Casimir bounds for a Heisenberg magnet on the infinite edge-decorated cubic lattice

Site i has spin sᵢ and spin vector Sᵢ (ħ = 1), for which its name also stands. Letters name the sites of a cell, subscripts give the cell's coordinates, and H is the sum of h over all translations. Enclose the ground-state energy per cell, e₀, for
  (a) h = a₀₀₀·b₀₀₀ + a₀₀₀·c₀₀₀ + a₀₀₀·d₀₀₀ + a₁₀₀·b₀₀₀ + a₀₁₀·c₀₀₀ + a₀₀₁·d₀₀₀, with spin 1/2 on site a; 5/2 on sites b, c and d
  (b) h = a₀₀₀·b₀₀₀ + a₀₀₀·c₀₀₀ + a₀₀₀·d₀₀₀ + a₁₀₀·b₀₀₀ + a₀₁₀·c₀₀₀ + a₀₀₁·d₀₀₀, with all spins 1/2
  (c) h = −a₀₀₀·b₀₀₀ − a₀₀₀·c₀₀₀ − a₀₀₀·d₀₀₀ + 2a₁₀₀·b₀₀₀ + 2a₀₁₀·c₀₀₀ + 2a₀₀₁·d₀₀₀, with spin 1 on site a; 1/2 on sites b, c and d

Bounds are rounded outwards (lower ones down, upper ones up). Percentages come from the rounded numbers as printed.

(a) Giving each term its own lowest eigenvalue, e₀ ≥ −21/2. Larger blocks can do better, and the addition of angular momenta solves some of them. Translates of a term count as the same term.

If the spins of two groups of sites add up to p ≥ q, the scalar product of their spin vectors is at least −q(p + 1). Allowing stars (a site with some of its neighbours), write h as the sum of the left sides in
  a₁₁₁·(d₁₁₀ + c₁₀₁ + b₀₁₁ + b₁₁₁ + c₁₁₁ + d₁₁₁) ≥ −(1/2)·16 = −8
So e₀ ≥ −8.

For an upper bound, take the state, repeated under the translations (x, y, z) with x + y even, with
  d₁₂₁ + c₁₁₂ + b₀₂₂ + c₁₂₂ (spin 10) and a₁₂₂ coupled to spin 19/2 up, with scalar product −11/2 and ⟨d₁₂₁ᶻ⟩ = ⟨c₁₁₂ᶻ⟩ = ⟨b₀₂₂ᶻ⟩ = ⟨c₁₂₂ᶻ⟩ = 209/84, ⟨a₁₂₂ᶻ⟩ = −19/42
  a₀₀₀ᶻ = −1/2, b₁₀₀ᶻ = d₀₀₀ᶻ = 5/2
In a group of sites at its largest spin p, Sᵢ acts as sᵢ/p times the group's spin, and an inner bond gives sᵢsⱼ. The moments follow from a rule: if spins p and q are coupled to total spin S with Sᶻ = S, the first has the mean z component [S(S+1) + p(p+1) − q(q+1)]/(2S + 2). A bond between separate factors of the state gives ⟨Sᵢᶻ⟩⟨Sⱼᶻ⟩. Two cells give e₀ ≤ [(−1/2)·(209/84) + (−1/2)·(209/84) + (−1/2)·(5/2) − 11/8 − 11/8 + (5/2)·(−1/2) + (−19/42)·(5/2) − 11/8 + (−19/42)·(209/84) + (5/2)·(−1/2) + (209/84)·(−1/2) − 11/8]/2 ≤ −7.6193.

Hence −8 ≤ e₀ ≤ −7.6193, a gap of 5.0% of the trial energy's depth below the spectrum's mean (at 0).

(b) Term by term, e₀ ≥ −9/2.

Allowing stars, write h as the sum of the left sides in
  a₁₁₁·(d₁₁₀ + c₁₀₁ + b₀₁₁ + b₁₁₁ + c₁₁₁ + d₁₁₁) ≥ −(1/2)·4 = −2
So e₀ ≥ −2.

For an upper bound, take the state, repeated under the translations (x, y, z) with x + y + z even, with
  d₂₀₁ + b₁₀₂ + b₂₀₂ + c₂₀₂ + d₂₀₂ (spin 5/2) and a₂₀₂ coupled to spin 2 up, with scalar product −7/4 and ⟨d₂₀₁ᶻ⟩ = ⟨b₁₀₂ᶻ⟩ = ⟨b₂₀₂ᶻ⟩ = ⟨c₂₀₂ᶻ⟩ = ⟨d₂₀₂ᶻ⟩ = 7/15, ⟨a₂₀₂ᶻ⟩ = −1/3
  a₁₀₀ᶻ = −1/2, c₁₀₀ᶻ = 1/2
Two cells give e₀ ≤ [−7/20 − 7/20 − 7/20 + (7/15)·(−1/2) + (7/15)·(−1/2) + (7/15)·(−1/2) + (−1/2)·(7/15) + (−1/2)·(1/2) + (−1/2)·(7/15) − 7/20 + (1/2)·(−1/3) − 7/20]/2 = −5/3 ≤ −1.6666.

Hence −2 ≤ e₀ ≤ −1.6666, a gap of 20% of the trial energy's depth below the spectrum's mean (at 0).

(c) Term by term, e₀ ≥ −15/2.

Allowing stars, write h as the sum of the left sides in
  −a₀₀₀·b₀₀₀ ≥ −1/2
  −a₀₀₀·c₀₀₀ ≥ −1/2
  −a₀₀₀·d₀₀₀ ≥ −1/2
  2a₁₁₁·(d₁₁₀ + c₁₀₁ + b₀₁₁) ≥ −2·1·(5/2) = −5
So e₀ ≥ −13/2 = −6.5.

For an upper bound, take the state, repeated under the translations (x, y, z) with x + z even, with
  d₁₂₁ + c₁₁₂ + b₀₂₂ (spin 3/2) and a₁₂₂ coupled to spin 1/2 up, with scalar product −5/2 and ⟨d₁₂₁ᶻ⟩ = ⟨c₁₁₂ᶻ⟩ = ⟨b₀₂₂ᶻ⟩ = 5/18, ⟨a₁₂₂ᶻ⟩ = −1/3
  d₂₁₁ + c₂₀₂ + b₁₁₂ (spin 3/2) and a₂₁₂ coupled to spin 1/2 down, with scalar product −5/2 and ⟨d₂₁₁ᶻ⟩ = ⟨c₂₀₂ᶻ⟩ = ⟨b₁₁₂ᶻ⟩ = −5/18, ⟨a₂₁₂ᶻ⟩ = 1/3
Two cells give e₀ ≤ [−(1/3)·(5/18) − (1/3)·(−5/18) − (1/3)·(5/18) + 2·(−5/6) + 2·(−5/6) + 2·(−5/6) − (−1/3)·(−5/18) − (−1/3)·(5/18) − (−1/3)·(−5/18) + 2·(−5/6) + 2·(−5/6) + 2·(−5/6)]/2 = −275/54 ≤ −5.0925.

Hence −6.5 ≤ e₀ ≤ −5.0925, a gap of 28% of the trial energy's depth below the spectrum's mean (at 0).